Envelope bounds from Coulomb and oscillator tangents

(a) A particle in three dimensions has H = −∇² + V with V = r²/2 − 1/(2√r) + ln r (ħ²/2m = 1). E(n, ℓ) is the level with n radial nodes and angular momentum ℓ. Enclose E(0, 0), E(0, 2) and E(2, 1).
(b) As in (a), with V = 4r² − 1/(2√r) + ln r.
(c) As in (a), with V = 8r² − 1/(2√r) + ln r.

Bounds are rounded outwards (lower ones down, upper ones up). Percentage gaps come from the rounded numbers as printed.

(a) Here V′ = r + 1/r + 1/(4r^(3/2)), and
  (r²V′)′ = 1/(8√r) + 1 + 3r² ≥ 0
  (V′/r)′ = −5/(8r^(7/2)) − 2/r³ ≤ 0
So V is convex in −1/r and concave in r². It lies above each tangent A − Z/r, with levels A − Z²/(2n + 2ℓ + 2)², and below each tangent B + ω²r², with levels B + ω(4n + 2ℓ + 3).

E(0, 0). The best Coulomb contact solves r³V′ = 2, near r = 0.959. At r = 1, Z = r²V′ = 9/4 and A = V + rV′ = 9/4, so E ≥ 9/4 − (9/8)² = 63/64 > 0.98. For the oscillator r³V′ = 9/2 near 1.26. At r = 49/36, ω² = V′/(2r) = 27823/33614 and B = V − rV′/2 = ln(49/36) − 29/28, so E ≤ ln(49/36) − 29/28 + 3√(27823/33614) < 2.01.

E(0, 2). The best Coulomb contact solves r³V′ = 18, near r = 1.92. At r = 49/25, Z = r²V′ = 614971/62500 and A = V + rV′ = 115217/17500 + ln(49/25), so E ≥ 115217/17500 + ln(49/25) − (614971/375000)² > 4.56. For the oscillator r³V′ = 49/2 near 2.10. At r = 9/4, ω² = V′/(2r) = 299/486 and B = V − rV′/2 = ln(9/4) − 11/12, so E ≤ ln(9/4) − 11/12 + 7√(299/486) < 5.39.

E(2, 1). The best Coulomb contact solves r³V′ = 32, near r = 2.26. At r = 9/4, Z = r²V′ = 897/64 and A = V + rV′ = 809/96 + ln(9/4), so E ≥ 809/96 + ln(9/4) − (897/512)² > 6.16. For the oscillator r³V′ = 169/2 near 2.94. At r = 25/9, ω² = V′/(2r) = 14363/25000 and B = V − rV′/2 = ln(25/9) − 7/8, so E ≤ ln(25/9) − 7/8 + 13√(14363/25000) < 10.01.

The bounds, and their gap as a share of the state's kinetic energy, are
level | lower | upper | numerical (uncertified) | kinetic energy (uncertified) | gap
E(0, 0) | 0.98 | 2.01 | 1.741 | 1.42 | 73%
E(0, 2) | 4.56 | 5.39 | 5.285 | 2.79 | 30%
E(2, 1) | 6.16 | 10.01 | 9.700 | 4.90 | 79%

(b) Here V′ = 8r + 1/r + 1/(4r^(3/2)), and
  (r²V′)′ = 1/(8√r) + 1 + 24r² ≥ 0
  (V′/r)′ = −5/(8r^(7/2)) − 2/r³ ≤ 0
So V is convex in −1/r and concave in r².

E(0, 0). The best Coulomb contact solves r³V′ = 2, near r = 0.652. At r = 16/25, Z = r²V′ = 45893/15625 and A = V + rV′ = 56027/10000 + ln(16/25), so E ≥ 56027/10000 + ln(16/25) − (45893/31250)² > 2.9. For the oscillator r³V′ = 9/2 near 0.821. At r = 49/64, ω² = V′/(2r) = 85660/16807 and B = V − rV′/2 = ln(49/64) − 17/14, so E ≤ ln(49/64) − 17/14 + 3√(85660/16807) < 5.3.

E(0, 2). The best Coulomb contact solves r³V′ = 18, near r = 1.19. At r = 121/100, Z = r²V′ = 978593/62500 and A = V + rV′ = 504403/27500 + ln(121/100), so E ≥ 504403/27500 + ln(121/100) − (978593/375000)² > 11.7. For the oscillator r³V′ = 49/2 near 1.29. At r = 49/36, ω² = V′/(2r) = 72736/16807 and B = V − rV′/2 = ln(49/36) − 29/28, so E ≤ ln(49/36) − 29/28 + 7√(72736/16807) < 13.9.

E(2, 1). The best Coulomb contact solves r³V′ = 32, near r = 1.39. At r = 36/25, Z = r²V′ = 800871/31250 and A = V + rV′ = 385123/15000 + ln(36/25), so E ≥ 385123/15000 + ln(36/25) − (800871/250000)² > 15.7. For the oscillator r³V′ = 169/2 near 1.78. At r = 16/9, ω² = V′/(2r) = 34307/8192 and B = V − rV′/2 = ln(16/9) − 31/32, so E ≤ ln(16/9) − 31/32 + 13√(34307/8192) < 26.3.

The bounds, and their gap as a share of the state's kinetic energy, are
level | lower | upper | numerical (uncertified) | kinetic energy (uncertified) | gap
E(0, 0) | 2.9 | 5.3 | 5.02 | 3.35 | 72%
E(0, 2) | 11.7 | 13.9 | 13.73 | 7.31 | 30%
E(2, 1) | 15.7 | 26.3 | 25.90 | 13.3 | 80%

(c) Here V′ = 16r + 1/r + 1/(4r^(3/2)), and
  (r²V′)′ = 1/(8√r) + 1 + 48r² ≥ 0
  (V′/r)′ = −5/(8r^(7/2)) − 2/r³ ≤ 0
So V is convex in −1/r and concave in r².

E(0, 0). The best Coulomb contact solves r³V′ = 2, near r = 0.561. At r = 9/16, Z = r²V′ = 921/256 and A = V + rV′ = 793/96 + ln(9/16), so E ≥ 793/96 + ln(9/16) − (921/512)² > 4.4. For the oscillator r³V′ = 9/2 near 0.701. At r = 16/25, ω² = V′/(2r) = 78661/8192 and B = V − rV′/2 = ln(16/25) − 41/32, so E ≤ ln(16/25) − 41/32 + 3√(78661/8192) < 7.6.

E(0, 2). The best Coulomb contact solves r³V′ = 18, near r = 1.01. At r = 1, Z = r²V′ = 69/4 and A = V + rV′ = 99/4, so E ≥ 99/4 − (23/8)² = 1055/64 > 16.4. For the oscillator r³V′ = 49/2 near 1.10. At r = 169/144, ω² = V′/(2r) = 3136232/371293 and B = V − rV′/2 = ln(169/144) − 14/13, so E ≤ ln(169/144) − 14/13 + 7√(3136232/371293) < 19.5.

E(2, 1). The best Coulomb contact solves r³V′ = 32, near r = 1.17. At r = 121/100, Z = r²V′ = 3728747/125000 and A = V + rV′ = 246889/6875 + ln(121/100), so E ≥ 246889/6875 + ln(121/100) − (3728747/1000000)² > 22.1. For the oscillator r³V′ = 169/2 near 1.50. At r = 25/16, ω² = V′/(2r) = 25768/3125 and B = V − rV′/2 = ln(25/16) − 1, so E ≤ ln(25/16) − 1 + 13√(25768/3125) < 36.8.

The bounds, and their gap as a share of the state's kinetic energy, are
level | lower | upper | numerical (uncertified) | kinetic energy (uncertified) | gap
E(0, 0) | 4.4 | 7.6 | 7.29 | 4.59 | 70%
E(0, 2) | 16.4 | 19.5 | 19.32 | 10.2 | 30%
E(2, 1) | 22.1 | 36.8 | 36.46 | 18.7 | 79%